Order of two Bloch levels at X in a face-centred cubic lattice with space group F4̄3m

A particle in the infinite continuum has H = −∇² + V, with

V = −2.5 C₁ + 0.6 C₂ − 1.5 C₃
C₁ = cos x cos y cos z
C₂ = cos 2x + cos 2y + cos 2z
C₃ = sin 3x sin y sin z + cyclic

Lengths are in units of a/2π and energies of (2πħ/a)²/2m, for a cube of side a. Reciprocal vectors G = (h, j, l) have integer entries that are all even or all odd, and |G|² = h² + j² + l².

At Bloch vector k = (1, 0, 0), sector A is even under (x, y, z) → (x, −z, −y), and odd under (−x, −y, z). Sector B is even under (−x, z, −y) and (x, −z, −y). Bound their lowest levels, E_A and E_B, and Δ = E_B − E_A. “+ cyclic” adds the two images, under x → y → z → x, of all the terms before it in its sum.

Bounds are rounded outwards (lower ones down, upper ones up). Percentages and bounds on Δ come from the printed numbers.

Term by term V ≥ −(2.5×1 + 0.6×3 + 1.5×3) = −8.8, and subdividing the cell proves V ≥ v = −6.31.

Sector A has symmetrized waves of kinetic energy 1, 2, 5, …, of which 18 are needed.

function | kinetic energy t | mean square
f₁ = sin x | 1 | 1/2
f₂ = sin y sin z | 2 | 1/4
f₃ = sin x cos 2y + sin x cos 2z | 5 | 1/2
f₄ = cos 2x sin y sin z | 6 | 1/8
f₅ = sin 2x cos y cos z | 6 | 1/8
f₆ = sin 3x | 9 | 1/2
f₇ = sin x cos 2y cos 2z | 9 | 1/8
f₈ = sin 3y sin z + sin y sin 3z | 10 | 1/2
f₉ = sin 3x cos 2y + sin 3x cos 2z | 13 | 1/2
f₁₀ = cos 2x sin 3y sin z + cos 2x sin y sin 3z | 14 | 1/4
f₁₁ = sin 2x cos 3y cos z + sin 2x cos y cos 3z | 14 | 1/4
f₁₂ = sin x cos 4y + sin x cos 4z | 17 | 1/2
f₁₃ = cos 4x sin y sin z | 18 | 1/8
f₁₄ = sin 3y sin 3z | 18 | 1/4
f₁₅ = cos 2x sin 3y sin 3z | 22 | 1/8
f₁₆ = cos 4x sin 3y sin z + cos 4x sin y sin 3z | 26 | 1/4
f₁₇ = sin 5y sin z + sin y sin 5z | 26 | 1/2
f₁₈ = cos 2x sin 5y sin z + cos 2x sin y sin 5z | 30 | 1/4

C₁f₁ = (1/2) f₅
C₂f₁ = −(1/2) f₁ + f₃ + (1/2) f₆
C₃f₁ = (1/2) f₄ + (1/2) f₈ − (1/2) f₁₀ − (1/2) f₁₃
Vf₁ = −0.3 f₁ + 0.6 f₃ − 0.75 f₄ − 1.25 f₅ + 0.3 f₆ − 0.75 f₈ + 0.75 f₁₀ + 0.75 f₁₃
C₁f₃ = (1/2) f₅ + (1/4) f₁₁
C₂f₃ = f₁ − (1/2) f₃ + 2 f₇ + (1/2) f₉ + (1/2) f₁₂
C₃f₃ = (1/2) f₂ − f₄ − (1/4) f₈ + (1/2) f₁₀ + (1/2) f₁₃ + (1/2) f₁₄ − (1/2) f₁₅ − (1/4) f₁₆ + (1/4) f₁₇ − (1/4) f₁₈
Vf₃ = 0.6 f₁ − 0.75 f₂ − 0.3 f₃ + 1.5 f₄ − 1.25 f₅ + 1.2 f₇ + 0.375 f₈ + 0.3 f₉ − 0.75 f₁₀ − 0.625 f₁₁ + 0.3 f₁₂ − 0.75 f₁₃ − 0.75 f₁₄ + 0.75 f₁₅ + 0.375 f₁₆ − 0.375 f₁₇ + 0.375 f₁₈

So f₁ has energy θ = 1 − 0.3 = 0.7, and squared couplings (after normalization) w₃ = 0.6² = 0.36, w₄ = 0.75²/4 = 0.140625, w₅ = 1.25²/4 = 0.390625, w₆ = 0.3² = 0.09, w₈ = 0.75² = 0.5625, w₁₀ = 0.75²/2 = 0.28125 and w₁₃ = 0.75²/4 = 0.140625. Orthogonal to f₁ and f₃, H ≥ t + v ≥ 2 − 6.31 = −4.31. So E = −4.35 is a lower bound if the Schur complement of H − E on f₁ and f₃ is nonnegative. Each other function lowers that by at most the product of its couplings over t + v − E, which leaves 1/2 × [[a, b], [b, c]], with
a = 5.05 − 0.53125/4.04 − 0.09/7.04 − 0.5625/8.04 − 0.28125/12.04 − 0.140625/16.04 ≥ 4.803
c = 9.05 − 0.28125/0.04 − 0.953125/4.04 − 0.36/7.04 − 0.140625/8.04 − 0.09/11.04 − 0.4765625/12.04 − 0.09/15.04 − 0.421875/16.04 − 0.140625/20.04 − 0.2109375/24.04 − 0.0703125/28.04 ≥ 1.615
|b| = |0.6 − 0.109375/4.04 + 0.28125/8.04 + 0.28125/12.04 + 0.140625/16.04| ≤ 0.641
As a > 0 and ac ≥ b², E_A ≥ −4.35. From above, f₁ + u f₃ has energy (0.7 + 1.2 u + 4.7 u²)/(1 + u²), and u = −0.15 gives E_A ≤ 0.62.

Sector B starts at t = 1, 2, 5, …, of which 13 are needed.

function | t | mean square
g₁ = cos x | 1 | 1/2
g₂ = cos y cos z | 2 | 1/4
g₃ = cos x cos 2y + cos x cos 2z | 5 | 1/2
g₄ = cos 2x cos y cos z | 6 | 1/8
g₅ = sin 2x sin y sin z | 6 | 1/8
g₆ = cos 3x | 9 | 1/2
g₇ = cos x cos 2y cos 2z | 9 | 1/8
g₈ = sin x sin 2y sin 2z | 9 | 1/8
g₉ = cos 3y cos z + cos y cos 3z | 10 | 1/2
g₁₀ = sin 2x sin 3y sin z + sin 2x sin y sin 3z | 14 | 1/4
g₁₁ = sin 3x sin 2y sin 2z | 17 | 1/8
g₁₂ = sin 4x sin y sin z | 18 | 1/8
g₁₃ = sin x sin 4y sin 2z + sin x sin 2y sin 4z | 21 | 1/4

C₁g₁ = (1/2) g₂ + (1/2) g₄
C₂g₁ = (1/2) g₁ + g₃ + (1/2) g₆
C₃g₁ = (1/2) g₅ + (1/2) g₁₀ + (1/2) g₁₂
Vg₁ = 0.3 g₁ − 1.25 g₂ + 0.6 g₃ − 1.25 g₄ − 0.75 g₅ + 0.3 g₆ − 0.75 g₁₀ − 0.75 g₁₂
C₁g₂ = (1/4) g₁ + (1/4) g₃ + (1/4) g₇
C₂g₂ = g₂ + g₄ + (1/2) g₉
C₃g₂ = (1/2) g₈ + (1/4) g₁₁ + (1/4) g₁₃
Vg₂ = −0.625 g₁ + 0.6 g₂ − 0.625 g₃ + 0.6 g₄ − 0.625 g₇ − 0.75 g₈ + 0.3 g₉ − 0.375 g₁₁ − 0.375 g₁₃

Here θ = 1 + 0.3 = 1.3, and w₂ = 1.25²/2 = 0.78125, w₃ = 0.6² = 0.36, w₄ = 1.25²/4 = 0.390625, w₅ = 0.75²/4 = 0.140625, w₆ = 0.3² = 0.09, w₁₀ = 0.75²/2 = 0.28125 and w₁₂ = 0.75²/4 = 0.140625. Keeping g₁ and g₂, with E = −1.6 below 5 − 6.31:
a = 2.9 − 0.36/0.29 − 0.53125/1.29 − 0.09/4.29 − 0.28125/9.29 − 0.140625/13.29 ≥ 1.184
c = 2.1 − 0.390625/0.29 − 0.09/1.29 − (61/256)/4.29 − 0.09/5.29 − (9/256)/12.29 − 0.0703125/16.29 ≥ 0.603
|b| = |−0.625 + 0.375/0.29 + 0.1875/1.29| ≤ 0.814
As a > 0 and ac ≥ b², E_B ≥ −1.6. From above, g₁ + u g₂ has energy (1.3 − 1.25 u + 1.3 u²)/(1 + 0.5 u²), and u = 0.72 gives E_B ≤ 0.86.

So far −2.22 ≤ Δ ≤ 5.21, which leaves the order open. Now let P project on a sector's n functions of least kinetic energy, listed above or not. Ritz's upper bound ignores the rest. Schur's lower bound keeps the couplings to them, but lowers V to −6.31 among them. Aronszajn's lowers W = V + 6.31 ≥ 0 to WP(PWP)⁻¹PW, and also bounds the second level, which Temple's inequality needs.

sector | n | Ritz (upper) | Schur | Aronszajn | Temple | (upper − best lower)/splitting | time
A | 1 | 0.70 | −4.32 | −4.32 | no bound | 1148% | 4 ms
A | 3 | 0.61 | −0.86 | −0.72 | no bound | 304% | 5 ms
A | 8 | 0.48 | 0.13 | 0.16 | −2.47 | 73% | 7 ms
A | 18 | 0.321 | 0.310 | 0.310 | 0.082 | 2.5% | 6 ms
A | 40 | 0.31292 | 0.31260 | 0.31261 | 0.29913 | 0.071% | 10 ms
A | 88 | 0.3126454 | 0.3126442 | 0.3126443 | 0.3125579 | 0.00025% | 22 ms
B | 1 | 1.30 | −4.46 | −4.34 | no bound | 1290% | 4 ms
B | 3 | 0.85 | −0.62 | −0.51 | no bound | 311% | 4 ms
B | 8 | 0.782 | 0.720 | 0.722 | 0.533 | 14% | 4 ms
B | 18 | 0.7511 | 0.7492 | 0.7493 | 0.7361 | 0.41% | 6 ms
B | 40 | 0.749839 | 0.749793 | 0.749794 | 0.748948 | 0.010% | 9 ms
B | 88 | 0.74979956 | 0.74979952 | 0.74979952 | 0.74979840 | 9.2×10⁻⁶% | 22 ms

Hence 0.43715412 ≤ Δ ≤ 0.43715526, and A is lower. Among all the levels at this k (uncertified), E_A is band 1 and E_B is band 2.

First-order perturbation theory gives Δ = 0.6. Second order gives 0.7 − 0.36/4 − 0.53125/5 − 0.09/8 − 0.5625/9 − 0.28125/13 − 0.140625/17 ≈ 0.400 for A, which is provably too high, by about 20% of |Δ|. For B it gives 1.3 − 0.78125/1 − 0.36/4 − 0.53125/5 − 0.09/8 − 0.28125/13 − 0.140625/17 ≈ 0.281, which is provably too low, by about 107% of |Δ|.

Against E_B ≈ 0.7498, at n = 8 the Ritz value, 0.7818, is 0.0320 too high and the Schur bound, 0.7208, is 0.0290 too low. The omitted part of the state has mean kinetic energy 14 and mean potential −0.7 (uncertified), where the bound assumes −6.31. Giving every omitted function the least of their kinetic energies, 10, makes the Schur bound 0.6380, which multiplies its error by 3.9. Using the floor −8.8 instead makes the Schur bound 0.6195, which multiplies its error by 4.5.